A particle in a floor plan of ten rectangles

A · · · ·
B C · · ·
D E F · ·
G · H I J

The columns are 1, 4, 2, 4 and 1 wide, and the rows, from the top, 1, 4, 3 and 2 high. Bound the lowest eigenvalue λ of the continuum −∇² in the lettered region, with ψ = 0 on its walls. Which shared edges matter most to the lower bound?

Bounds are rounded outwards (lower ones down, upper ones up). Gaps and losses come from the printed bounds.

Enlarging the region lowers λ, so the enclosing 12×10 box gives λ ≥ π²(1/144 + 1/100) ≥ 0.1672. Rounding it into a disc of the same area 58 also lowers it (Faber–Krahn), so λ ≥ 2.4048²π/58 ≥ 0.3132. Along a wall-to-wall chord of length ℓ, the kinetic energy is at least π²/ℓ² per unit probability. Summed over the axis-parallel chords through a point, 1/ℓ² is 1/100 + 1/49 = 149/4900 in D; 1/49 + 1/49 = 2/49 in E; 1/100 + 1/25 = 1/20 in B; 1/49 + 1/25 = 74/1225 in C, F and H; 1/49 + 1/4 = 53/196 in I and J; 1/100 + 1 = 101/100 in A and G. So λ ≥ 149π²/4900 ≥ 0.3001.

The inscribed 5×7 rectangle BCDE gives λ ≤ 74π²/1225 ≤ 0.5963. A better trial state mixes the normalized ground states of two rectangles, each extended by zero: u₁ on BCDE (5×7, level 0.5963) and u₂ on DEF (7×3, level 1.299). Where they overlap, (∫uᵢuⱼ, ∫∇uᵢ·∇uⱼ) is (0.427, 0.173) for u₁u₂. These are rounded to the safe side, and ψ = 10u₁ + u₂ has ∫ψ² ≥ 109.54 and ∫|∇ψ|² ≤ 64.389, so λ ≤ 0.5879.

Hersch's method gives each shared edge its own number p, and adds p∫ψ² over that edge to the energy on one side and −p∫ψ² on the other, which changes nothing in total. Each rectangle then separates into intervals with these Robin coefficients at their ends (∞ at walls), and λ is at least the lowest rectangle's level. The table gives each interval's two coefficients and its ground state, with rounded constants and coordinates measured within the rectangle, and adds up the exact levels, each rounded down.

rectangle | x ends: ground state | y ends: ground state | level ≥
A | (∞, ∞): sin(πx) | (−3.06, ∞): sinh(3.05(1−y)) | 9.869 − 9.280 = 0.589
B | (∞, −0.88): sin(0.593x) | (0.15, 3.06): sin(0.439(4−y) + 0.14) | 0.351 + 0.192 = 0.543
C | (0.88, ∞): sin(0.630(4−x)) | (−0.04, ∞): sin(0.365(4−y)) | 0.396 + 0.133 = 0.529
D | (∞, −0.86): sin(0.639x) | (3.05, −0.15): sin(0.351y + 0.11) | 0.408 + 0.123 = 0.531
E | (0.86, 0.59): sin(0.485x + 0.51) | (∞, 0.04): sin(0.548y) | 0.235 + 0.300 = 0.535
F | (−0.59, ∞): sinh(0.374(2−x)) | (1.01, ∞): sin(0.820(3−y)) | −0.140 + 0.672 = 0.532
G | (∞, ∞): sin(πx) | (∞, −3.05): sinh(3.05y) | 9.869 − 9.303 = 0.566
H | (∞, 1.39): sin(1.21x) | (∞, −1.01): sinh(0.969y) | 1.469 − 0.939 = 0.530
I | (−1.39, 1.57): sinh(1.39(4−x) + 1.4) | (∞, ∞): sin(πy/2) | −1.933 + 2.467 = 0.534
J | (−1.57, ∞): sinh(1.38(1−x)) | (∞, ∞): sin(πy/2) | −1.918 + 2.467 = 0.549

Hence λ ≥ 0.529, set by C. Subdividing tightens this. Each row below uses the optimal p on its grid for the lower bound, and Rayleigh–Ritz with piecewise biquadratic functions for the upper one. Graded parts grow as 1:3:5:… from both ends.

parts per side | numbers p | functions | lower | upper | gap/upper | time
1 | 10 | 21 | 0.533 | 0.573 | 7.0% | 6 ms
2 equal | 60 | 121 | 0.548 | 0.567 | 3.4% | 10 ms
4 equal | 280 | 561 | 0.5559 | 0.5642 | 1.5% | 20 ms
8 equal | 1200 | 2401 | 0.5599 | 0.5636 | 0.66% | 0.1 s
8 graded | 1200 | 2401 | 0.5614 | 0.5632 | 0.32% | 90 ms
16 graded | 4960 | 9921 | 0.56264 | 0.56313 | 0.087% | 0.4 s

The certificate's 0.529 closes 86% of the gap between Faber–Krahn's 0.3132 and the upper bound 0.56313.

The undivided rectangles give 0.5330 with optimal p. Here one edge at a time is held at p = 0, a plain Neumann cut, and the others are re-optimized.

edge | size of its best p | λ ≥ | loss
B–C | 0.88 | 0.3917 | 0.1413
D–E | 0.86 | 0.4623 | 0.0707
E–F | 0.59 | 0.4652 | 0.0678
F–H | 1.01 | 0.5130 | 0.0200
C–E | 0.04 | 0.5200 | 0.0130
H–I | 1.39 | 0.5280 | 0.0050
A–B | 3.07 | 0.5290 | 0.0040
D–G | 3.06 | 0.5307 | 0.0023
B–D | 0.15 | 0.5326 | 0.0004
I–J | 1.57 | 0.5330 | <0.0001

The largest p, 3.07 at A–B, isn't the most needed: its two rectangles hold 2.6% of the best trial state, and those of B–C hold 57%.